Using the spin of an open shell in a 2-RDM bound: 8 electrons in 6 orbitals of triplet thionyl imide with its H–N–S–O dihedral at 100°

Triplet thionyl imide (HNOS, SMILES N=S=O), turned about its N–S bond so that the dihedral H–N–S–O is 100° (from 116°). Bond lengths in Å: N–S 1.60; S–O 1.48. We keep 8 electrons in 6 localized ROHF/def2-SVP orbitals of the triplet, and freeze the other 24. Filled in the mean field: 1 = σ(N–S), 2 = sp(S), 3 = π(S–O). Half filled: 4 = π*(S–O), 5 = p(N). Empty: 6 = σ*(N–S).

H = Σ h_pq E_pq + ½ Σ (pq|rs)(E_pq E_rs − δ_qr E_ps), where E_pq = a_p†a_q + b_p†b_q, and a and b annihilate up and down electrons. Our bounds are for this finite model, defined by these rounded integrals, with h_pq = h_qp, (pq|rs) = (qp|rs) = (rs|pq) and all others zero. Repulsion integrals under 8 were replaced by their mean field. All energies are in millihartree.
h11 = −3969, h22 = −3376, h33 = −2975, h44 = −2815, h55 = −2956, h66 = −2886, h12 = −230, h13 = 9, h14 = 17, h15 = 48, h16 = 33, h24 = 1, h25 = 31, h26 = 160, h34 = −187, h35 = −1, h45 = −4, h46 = 4, h56 = 5
(11|11) = 753, (11|22) = 382, (11|33) = 309, (11|44) = 351, (11|55) = 552, (11|66) = 573, (22|22) = 585, (22|33) = 346, (22|44) = 398, (22|55) = 294, (22|66) = 409, (33|33) = 517, (33|44) = 441, (33|55) = 246, (33|66) = 345, (44|44) = 425, (44|55) = 285, (44|66) = 370, (55|55) = 627, (55|66) = 459, (66|66) = 511
(12|12) = 17, (14|14) = 9, (15|15) = 50, (16|16) = 130, (23|23) = 29, (24|24) = 62, (25|25) = 21, (26|26) = 43, (34|34) = 142, (36|36) = 10, (46|46) = 18, (56|56) = 25
(11|12) = 32, (11|14) = −11, (11|16) = 90, (11|25) = −44, (11|26) = −68, (11|34) = 65, (11|56) = −12, (22|15) = −26, (22|16) = −64, (22|25) = 44, (22|26) = 9, (22|34) = 92, (22|56) = 18, (33|16) = −49, (33|25) = 20, (33|34) = −96, (44|12) = 10, (44|16) = −40, (44|25) = 18, (44|26) = −9, (44|34) = −26, (55|12) = 8, (55|14) = −8, (55|16) = 132, (55|25) = −59, (55|26) = −42, (55|34) = 35, (55|56) = −19, (66|12) = 16, (66|16) = 42, (66|25) = −14, (66|26) = −32, (66|34) = 44
(12|15) = −13, (12|16) = −12, (12|26) = −21, (12|34) = 8, (13|46) = −8, (14|24) = 9, (14|46) = −10, (15|34) = −9, (15|56) = 25, (16|25) = −30, (16|26) = −8, (16|34) = −11, (16|56) = −10, (23|24) = 41, (23|46) = −9, (24|36) = −8, (24|45) = 10, (24|46) = −15, (25|26) = 19, (26|34) = −12, (36|46) = 10

How cheaply can we narrow the window on the energy E of the lowest triplet, and how much comes from its spin alone? The variational 2-RDM (two-electron reduced density matrix) lower bound, or bootstrap, is a semidefinite program. Its unknowns are the one- and two-body moments (expectation values), and it minimizes ⟨H⟩ under conditions that the true state meets. The moments that it finds, the minimizer, need not be those of any state. They can be taken real, and averaged over spin rotations. For an open shell, averaging over rotations makes the program smaller but the bound weaker. We start with the sum rules ⟨N⟩ = 8, ⟨E_pq N⟩ = 8⟨E_pq⟩ and ⟨S²⟩ = 2, and with ⟨O†O⟩ ≥ 0 for every O that removes two electrons (the P condition), adds two (Q) or moves one (G). Our plan from the start is to take the state with Sz = S in place of the average over rotations. In the first step we compare that with some cheap conditions, and then we set a target for the gap. At each later step we try further conditions, going on to larger ones, up to a limit, if none gains much. We shortlist them by their results, and from that list keep the cheapest that meets the target, or else the cheapest that gains at least three quarters as much as the best.

For orbital 1, say, α1 = a1†a1, β1 = b1†b1, α1′ = 1 − α1, n1 = E11, m1 = 2 − n1, q1 = n1 − 1, S1 is its spin, and s1 and d1 project on single and double occupation. A configuration lists the number of electrons in each orbital. The upper bound comes from a trial state, here the lowest triplet eigenvector, at −15949.170. Its main configurations, with their weights rounded down, are 222110 98.9%, 022112 0.45%, 122111 0.14%, 112121 0.10%, 202112 0.06%, 212111 0.06%. Numbers are computed in floating point unless they are called proved. Proved bounds are rounded outwards. Unproved energies and gains can be off by 1 in their last digit, as we round them so that they add up. Working uses the printed numbers, an expectation value given without working uses the unrounded moments, and a 0 may be a small number rounded.

Step 1. P, Q and G give −15952.430, which leaves a gap of 3.260. We show a few of the moments, rounded, in units of 10⁻⁴. We mostly pick ones that differ a lot from the trial state's, or that a test below depends on.
moment | meaning | trial state | minimizer
d6 | σ*(N–S) doubly occupied | 59 | 90
q5 | excess electrons in p(N) | 19 | 45
m1n6 | holes in σ(N–S) times electrons in σ*(N–S) | 219 | 292
S1·S4 | spin correlation of σ(N–S) and π*(S–O) | 4 | 24
S4·S6 | spin correlation of π*(S–O) and σ*(N–S) | 3 | 21
E61 | an electron from σ(N–S) to σ*(N–S) | −126 | −136
E61² | a pair from σ(N–S) to σ*(N–S) | −1344 | −1479
Against the trial state, the minimizer changes the terms of H that move no electrons by +4.06. Among the others, it saves most on moving an electron from σ(N–S) to σ*(N–S) (−1.96), then a pair from σ(N–S) to σ*(N–S) (−1.75).

In this step we search separately for inequalities that involve the total spin, and reserve up to two numbered tests for them, even if other kinds of test promise more. To find the other numbered tests, we scan thousands of simple inequalities at the minimizer, and pick a few that it breaks, favouring short ones with a large estimated gain.

(1) While π*(S–O) holds one electron, the other orbitals have spin ½ or 3/2, to make 1 in all. Then S4·S = ½(S² + S4² − (S − S4)²) is 1 or −½. So S4·S ≤ s4.
⟨S4·S⟩ = ⟨¾ s4 + S1·S4 + S2·S4 + S3·S4 + S4·S5 + S4·S6⟩ = ¾(9972) + 24 + (−1) + (−1) + 2482 + 21 = 10004
⟨s4 − S4·S⟩ = 9972 − 10004 = −32, which is impossible. The trial state gives 6.9. Mixing in 32/38.9 ≈ 82% of the trial state would repair it, so alone it can close at most that much of the gap.

(2) Let T = S3 + S4, the spin of π(S–O) and π*(S–O), and R = S − T. They must couple to spin 1, so T·S = ½(S² + T² − R²) is 0 if T² = 0, and otherwise has these ranges: T² = ¾, −½ to 1; T² = 2, −1 to 2. So 4 T² − 3 T·S ≥ 0.
⟨T²⟩ = ⟨¾ s3 + ¾ s4 + 2 S3·S4⟩ = ¾(20) + ¾(9972) + 2(−1) = 7492
⟨T·R⟩ = ⟨S1·S3 + S2·S3 + S3·S5 + S3·S6 + S1·S4 + S2·S4 + S4·S5 + S4·S6⟩ = −2 + (−1) + 0 + 1 + 24 + (−1) + 2482 + 21 = 2524
With T·S = T² + T·R, ⟨4 T² − 3 T·S⟩ = ⟨T² − 3 T·R⟩ = 7492 − 3(2524) = −80, which is impossible. The trial state gives 23.5. So alone it can close at most 80/103.5 ≈ 77% of the gap.

Erdahl's T2 condition is ⟨O†O + OO†⟩ ≥ 0 for any sum O of products of a creator followed by two annihilators. The three-body terms cancel.
(3) This tests the spins and occupations of σ(N–S), π*(S–O) and σ*(N–S) with the T2 operators u = E41a6, v = E46a1 and w = E35a6, writing (u,v) for ⟨u†v + vu†⟩.
(u,u) = ⟨½ m1 + ½ n6 + ½ m1q4 − ½ m1n6 − ½ q4n6 − 2 S1·S4⟩ = ½(151) + ½(186) + ½(27) − ½(292) − ½(34) − 2(24) = −29, which is already impossible
(v,v) = ⟨½ m1 + ½ n6 + ½ m1q4 − ½ m1n6 − ½ q4n6 − 2 S4·S6⟩ = ½(151) + ½(186) + ½(27) − ½(292) − ½(34) − 2(21) = −23, which is already impossible
(w,w) = ⟨1 − ½ m3 − q5 − ½ n6 + ½ m3q5 + ½ m3n6 + ½ q5n6 − 2 S3·S5⟩ = 10000 − ½(29) − 45 − ½(186) + ½(26) + ½(36) + ½(28) − 2(0) = 9892.5
(u,v) = ⟨−¼ m1 − ¼ n6 − ¼ m1q4 + ¼ m1n6 + ¼ q4n6 + S1·S4 − S1·S6 + S4·S6⟩ = −¼(151) − ¼(186) − ¼(27) + ¼(292) + ¼(34) + 24 − (−4) + 21 = 39.5
(u,w) = ⟨E41E53⟩ = −375
(v,w) = ⟨−½ E41E53⟩ = −½(−375) = 187.5
For O = 19u − 12v + w, (O,O) = 361(−29) + 144(−23) + 9892.5 − 456(39.5) + 38(−375) − 24(187.5) = −40650.5, which is impossible. The trial state gives 18443.

T1 is like T2, but for products of three annihilators. Braces limit O to some orbitals. Three sets in braces give the orbitals for each of O's three factors. Doublet or quartet limits O to that spin. We can ask that a few orbitals have a positive reduced density matrix, with only the electron numbers and spins that the other orbitals can complete. Its higher moments are new unknowns, shared with any other condition on those orbitals.
A condition's cost is its number of Lagrange multipliers: one for an equation or inequality, and r(r + 1)/2 for each spin block with r rows, which makes 2034 for P, Q and G. Its least eigenvalue is that of its matrix at the current minimizer, in the moments' units, with a row for each distinct product of operators. Its gain is the rise in the bound when we add it and solve again. A density matrix has a row for each allowed state. Higher moments are chosen to make the least eigenvalue as large as possible, even where kept conditions share them.
Instead of averaging over rotations, we can take the member |ψ⟩ of the multiplet with Sz = S. Its up and down moments are then separate unknowns, the sum rules say that N↑ − 5, N↓ − 3 and S₊ = Σ a_p†b_p annihilate it, and each block has one change in Sz instead of one spin.
To search for good orbitals for a type of condition, we estimate the gains of many choices, solve with up to three of the most promising, and list the best. Other candidates may just take the orbitals of a numbered test. In all we solve with 14 conditions, and list 11.
condition | cost | least eigenvalue | gain
(1) alone | 1 | – | 0.131
(2) alone | 1 | – | 0.083
(3) with any coefficients | 6 | −83 | 0.231
(1) for every choice of orbitals | 6 | – | 0.152
(2) for every choice of orbitals | 15 | – | 0.142
T2 on {3,4}†{6}{1,5} | 46 | −29 | 0.255
density matrices of {1,2,5}, {1,4,6}, {1,5,6} and {2,4,6} | 308 | −4.7 | 1.732
density matrix of {1,4,5,6} | 426 | −1.9 | 2.025
T1 on {1,2,4,5,6} | 875 | −35 | 1.014
doublet T2 on {2,3,4,6}†{1,4,5}{4,5,6} | 1596 | −33 | 0.677
P, Q and G for Sz = S | 5772 | – | 3.027
Taking Sz = S gains most in this table, but we put a low cap on the others' cost. Adding all of T1 instead would gain 1.386 at a cost of 2695. As planned, we take Sz = S from now on, and the gap falls to 0.233. We set a target of 0.02.

Step 2. The unit is now 10⁻⁵.
moment | meaning | trial state | minimizer
m3 | holes in π(S–O) | 62 | 153
m1m3 | holes in σ(N–S) times holes in π(S–O) | 26 | 171
α3 − β3 | spin density of π(S–O) | 43 | 130
α5 − β5 | spin density of p(N) | 99569 | 99503
E51E43 | electrons from σ(N–S) to p(N) and from π(S–O) to π*(S–O) | 1222 | 2138

(4) X = β2′ + β3′ − β4 takes integer values, so X(X − 1) ≥ 0.
⟨½X(X − 1)⟩ = ⟨β4 + β2′β3′ − β2′β4 − β3′β4⟩ = 128 + 22 − 77 − 101 = −28, which is impossible. The trial state gives 12.4. So alone it can close at most 28/40.4 ≈ 69% of the gap.

T2′ extends T2 by letting each of its two squares add its own single annihilators, on any of the same orbitals, to O.
(5) This tests the amplitude for moving a pair from σ(N–S) to σ*(N–S) with the T2′ operators u = b3†a1b1, v = α1′a4 and w = b3†a6b6.
(u,u) = ⟨α1β1β3′ + α1′β1′β3⟩ = ⟨β3′ + α1′β1′ − α1′β3′ − β1′β3′⟩ = 141 + 465 − 56 − 114 = 436
(v,v) = ⟨α1′α4 + α1′α4′⟩ = ⟨α1′⟩ = 554
(w,w) = ⟨β3′α6β6 + β3α6′β6′⟩ = ⟨1 − β3′ − α6 − β6 + β3′α6 + β3′β6 + α6β6⟩ = 100000 − 141 − 913 − 689 + 98 + 86 + 599 = 99040
(u,v) = ⟨−a4†b3†b1a1⟩ = −70
(u,w) = ⟨a6†b6†b1a1⟩ = −6779
(v,w) = 0
For O = 15u + 2v + w, (O,O) = 225(436) + 4(554) + 99040 + 60(−70) + 30(−6779) + 4(0) = −8214, which is impossible. The trial state gives 4846. So alone it can close at most 8214/13060 ≈ 63% of the gap.

Spin-resolved P, Q and G count only the part of O|ψ⟩ whose spin equals its Sz = M ≥ 0. With O′ = [S₊, O] and O″ = [S₊, O′], its squared norm is ⟨O†O⟩ − ⟨O′†O′⟩/(2M + 2) + ⟨O″†O″⟩/(2(2M + 2)(2M + 3)).
We solve with 15 conditions, and list 11.
condition | cost | least eigenvalue | gain
(4) alone | 1 | – | 0.017
(5) alone | 1 | – | 0.012
(5) with any coefficients | 6 | −35 | 0.012
T1 on {1,5,6} | 92 | −28 | 0.025
T2 on {1,2} | 116 | 74 | 0.000
density matrix of {1,5,6} | 116 | – | 0.068
density matrices of {1,3,4}, {1,3,6} and {1,5,6} | 348 | – | 0.071
spin-resolved P | 906 | 0 | 0.000
spin-resolved Q | 906 | −16 | 0.009
T1 on {1,3}{1,2,4}{1,2,6} | 1212 | −34 | 0.052
spin-resolved G | 3960 | −32 | 0.091
We keep the density matrices of {1,3,4}, {1,3,6} and {1,5,6}, and the gap falls to 0.162.

Step 3.
moment | meaning | trial state | minimizer
m3 | holes in π(S–O) | 62 | 98
q4n6 | excess electrons in π*(S–O) times electrons in σ*(N–S) | −3 | 54
α3 − β3 | spin density of π(S–O) | 43 | 78
α4 − β4 | spin density of π*(S–O) | 99864 | 99815
E43 | an electron from π(S–O) to π*(S–O) | 388 | 361

We solve with 10 conditions, and list 7.
condition | cost | least eigenvalue | gain
density matrix of {1,2,4} | 116 | – | 0.002
density matrices of {1,2,3}, {1,2,4}, {1,2,5} and {1,2,6} | 464 | – | 0.010
T1 on {1,2,5,6} | 620 | −22 | 0.052
spin-resolved Q | 906 | −13 | 0.010
spin-resolved P | 906 | 0 | 0.000
T1 on {1}{1,2,3,6}{2,4,5,6} | 1212 | −20 | 0.055
spin-resolved G | 3960 | −25 | 0.061
We keep T1 on {1,2,5,6}, and the gap falls to 0.110.

Step 4.
moment | meaning | trial state | minimizer
m3 | holes in π(S–O) | 62 | 93
q4n6 | excess electrons in π*(S–O) times electrons in σ*(N–S) | −3 | 43
α3 − β3 | spin density of π(S–O) | 43 | 70
α4 − β4 | spin density of π*(S–O) | 99864 | 99835
E43 | an electron from π(S–O) to π*(S–O) | 388 | 383
Against the trial state, the minimizer changes the terms of H that move no electrons by +0.293. Among the others, it saves most on moving an electron from π(S–O) to π*(S–O) (−0.078), then two electrons from σ(N–S) and sp(S) to p(N) and σ*(N–S) (−0.053), then a pair from σ(N–S) to σ*(N–S) (−0.051).

We solve with 12 conditions, and list 8.
condition | cost | least eigenvalue | gain
T2 on {1,2} | 116 | 70 | 0.000
density matrix of {1,2,4} | 116 | – | 0.003
density matrices of {1,2,3}, {1,2,4}, {1,2,5} and {1,2,6} | 464 | – | 0.008
T1 on {1,2,3,4} | 620 | −4.9 | 0.003
spin-resolved Q | 906 | −7.9 | 0.005
spin-resolved P | 906 | 0 | 0.000
T1 on {1,6}{1,2,6}{2,3,4} | 926 | −18 | 0.018
spin-resolved G | 3960 | −17 | 0.031
We keep spin-resolved G, and the gap falls to 0.079.

Step 5.
moment | meaning | trial state | minimizer
m3 | holes in π(S–O) | 62 | 85
q4n6 | excess electrons in π*(S–O) times electrons in σ*(N–S) | −3 | 33
α3 − β3 | spin density of π(S–O) | 43 | 64
α4 − β4 | spin density of π*(S–O) | 99864 | 99843
E43 | an electron from π(S–O) to π*(S–O) | 388 | 389

We solve with 20 conditions, and list 12. From a long list like this one we also drop some at random, but never the best of all.
condition | cost | least eigenvalue | gain
T1 on {1,2,3} | 92 | 98991 | 0.000
density matrices of {1,2,3}, {1,2,4}, {1,2,5} and {1,2,6} | 464 | – | 0.009
spin-resolved Q | 906 | −4.3 | 0.002
spin-resolved P | 906 | 0 | 0.000
T2′ on {1,2,3} | 1896 | 1.3 | 0.000
T1 on {1,2,3,4,6} | 2660 | −15 | 0.024
T2′ on {1,2,5,6}†{1,6}{1,2,6} | 2912 | −0.77 | 0.000
T2′ on {1,2,3,4,5,6}†{1,3,4}{1,3,4} | 7482 | −3.1 | 0.005
all of T1 | 8610 | −22 | 0.064
T2′ on {1,2,5,6} | 9912 | −4.9 | 0.015
T2 on {1,2,3,4,5,6}†{1,3,4,6}{1,3,4,6} | 18888 | −10 | 0.021
T2′ on {1,2,3,4,5,6}†{1,2,6}{1,5,6} | 18888 | −8.5 | 0.021
We keep all of T1, and the gap falls to 0.015.

That meets the target. All three spin-resolved conditions, in place of our additions, would leave 0.141. Leaving out each addition in turn would lose 0.002, 0.000, 0.003 and 0.064. So spin-resolved G, the costliest that the target can spare, could now be dropped, which would save 3960 and leave a gap of 0.018. For comparison, P, Q and G for Sz = S would leave 0.019 with all of T1 at a cost of 8610, or 0.000 with all of T2′ at a cost of 109632.

For the conditions that we kept, the Lagrange multipliers write H as a constant plus terms with nonnegative expectation values (a sum-of-squares certificate, too long to print). Rounding them and the trial state, checking in exact arithmetic and rounding the result outwards proves −15949.186 ≤ E ≤ −15949.170.
Evaluating the certificate in the trial state shows where the remaining gap is, rounded so as to add up: 0.001 in Q, 0.001 in G, 0.008 in spin-resolved G and 0.005 in all of T1. The other conditions have under 0.001 each.